Anisotropic two-photon Rabi model: bounds on ⟨a†a⟩

A doublet (σz = ±1, σ₊ = σ₋† = |↑⟩⟨↓|) couples to an untruncated oscillator a. In units of a's quantum,
H = a†a + 0.1σz + 0.6(a²σ₊ + a†²σ₋) + 0.1(a†²σ₊ + a²σ₋).
Enclose ⟨a†a⟩ in the lowest of the states that H connects to |0,↓⟩ (no quanta).

Bounds are rounded outwards (lower ones down, upper ones up), and pivots are rounded down. Widths come from the printed numbers.

a²σ₊ annihilates |0,↓⟩, and a†²σ₊ and a†²σ₋ alternately generate |0,↓⟩, |2,↑⟩, |4,↓⟩, |6,↑⟩, |8,↓⟩, …. In this chain d(n) = ⟨n|H|n⟩ and β(n) = ⟨n−1|H|n⟩², counting sites from 0.
|4j,↓⟩: d(2j) = 4j − 0.1, β(2j) = 0.36(4j)(4j−1).
|4j+2,↑⟩: d(2j+1) = (4j+2) + 0.1 = 4j + 2.1, β(2j+1) = 0.01(4j+2)(4j+1).
Thus d = −0.1, 2.1, 3.9, 6.1, 7.9, 10.1, 11.9, 14.1, … and β = 0, 0.02, 4.32, 0.3, 20.16, 0.9, 47.52, 1.82, ….

The lowest state is a trial state for H + εa†a, whose lowest level therefore obeys E(ε) ≤ E(0) + ε⟨a†a⟩. So E(0) is needed from above, and E(±ε) from below. The state ψ = (200, −25, 13, −2, 1) has Σψ² = 40799 and Σdψ² = −4000 + 1312.5 + 659.1 + 24.4 + 7.9 = −1996.1, and the links subtract 2(5000√0.02 + 325√4.32 + 26√0.3 + 2√20.16) ≥ 2811.6, so ⟨H⟩ ≤ (−1996.1 − 2811.6)/40799 ≤ −0.1178. Its own value of a†a, (1250 + 676 + 24 + 8)/40799 ≈ 0.0480, is no bound.

For ε = 0.05, d(2j) = 4.2j − 0.1 and d(2j+1) = 4.2j + 2.2. For any weight q > 0, a link can lower the energy by at most qψ(n)² + (β/q)ψ(n−1)², by a completed square. So H ≥ diag R, with R(n) = d(n) − q(n) − β(n+1)/q(n+1) and q(0) = 0. The weights q(2j) = 0.8(4j) and q(2j+1) = 0.4(4j+2) give
R(2j) = 4.2j − 0.1 − 0.8(4j) − 0.025(4j+1) = 0.9j − 0.125,
R(2j+1) = 4.2j + 2.2 − 0.4(4j+2) − 0.45(4j+3) = 0.8j + 0.05.
Beyond site 4, R(n) ≥ R(5) = 1.65 ≥ x = −0.1159, so there the pivots of H − x, eliminated inwards by p(n) = d(n) − x − β(n+1)/p(n+1), are at least q(n). From q(5) = 4, rounding down:
p(4): 8.4159 − 0.9/4 → 8.1909
p(3): 6.5159 − 20.16/8.1909 → 4.0546
p(2): 4.2159 − 0.3/4.0546 → 4.1419
p(1): 2.3159 − 4.32/4.1419 → 1.2729
p(0): 0.0159 − 0.02/1.2729 → 0.0001
All are positive, so E(0.05) ≥ −0.1159.

For ε = −0.05, d(2j) = 3.8j − 0.1 and d(2j+1) = 3.8j + 2. The same q gives R(2j) = 0.5j − 0.125 and R(2j+1) = 0.4j − 0.15. Beyond site 4, R(n) ≥ R(5) = 0.65 ≥ x = −0.1209, and from q(5) = 4:
p(4): 7.6209 − 0.9/4 → 7.3959
p(3): 5.9209 − 20.16/7.3959 → 3.195
p(2): 3.8209 − 0.3/3.195 → 3.727
p(1): 2.1209 − 4.32/3.727 → 0.9617
p(0): 0.0209 − 0.02/0.9617 → 0.0001
So E(−0.05) ≥ −0.1209.

Hence ⟨a†a⟩ ≥ (−0.1159 + 0.1178)/0.05 = 0.038 and ⟨a†a⟩ ≤ (−0.1178 + 0.1209)/0.05 = 0.062. With more digits in the energies, and ⟨a†a⟩ ≈ 0.0495 as the scale:
last site kept | ε | lower | upper | width/⟨a†a⟩
2 | ±0.1 | 0.032 | 0.078 | 0.93
2 | ±0.01 | −0.01 | 0.11 | 2.4
2 | ±0.001 | −0.49 | 0.59 | 22
4 | ±0.1 | 0.037 | 0.073 | 0.73
4 | ±0.01 | 0.0473 | 0.0519 | 0.093
4 | ±0.001 | 0.042 | 0.057 | 0.30
8 | ±0.1 | 0.037 | 0.073 | 0.73
8 | ±0.01 | 0.0479 | 0.0512 | 0.067
8 | ±0.001 | 0.04934 | 0.04967 | 0.0067

The curvature −E″(0) ≈ 0.31 adds about 0.31|ε| to the width at small ε, while errors in the energies are divided by |ε|. From the row with last site 8 and ε = ±0.001, 0.04934 ≤ ⟨a†a⟩ ≤ 0.04967.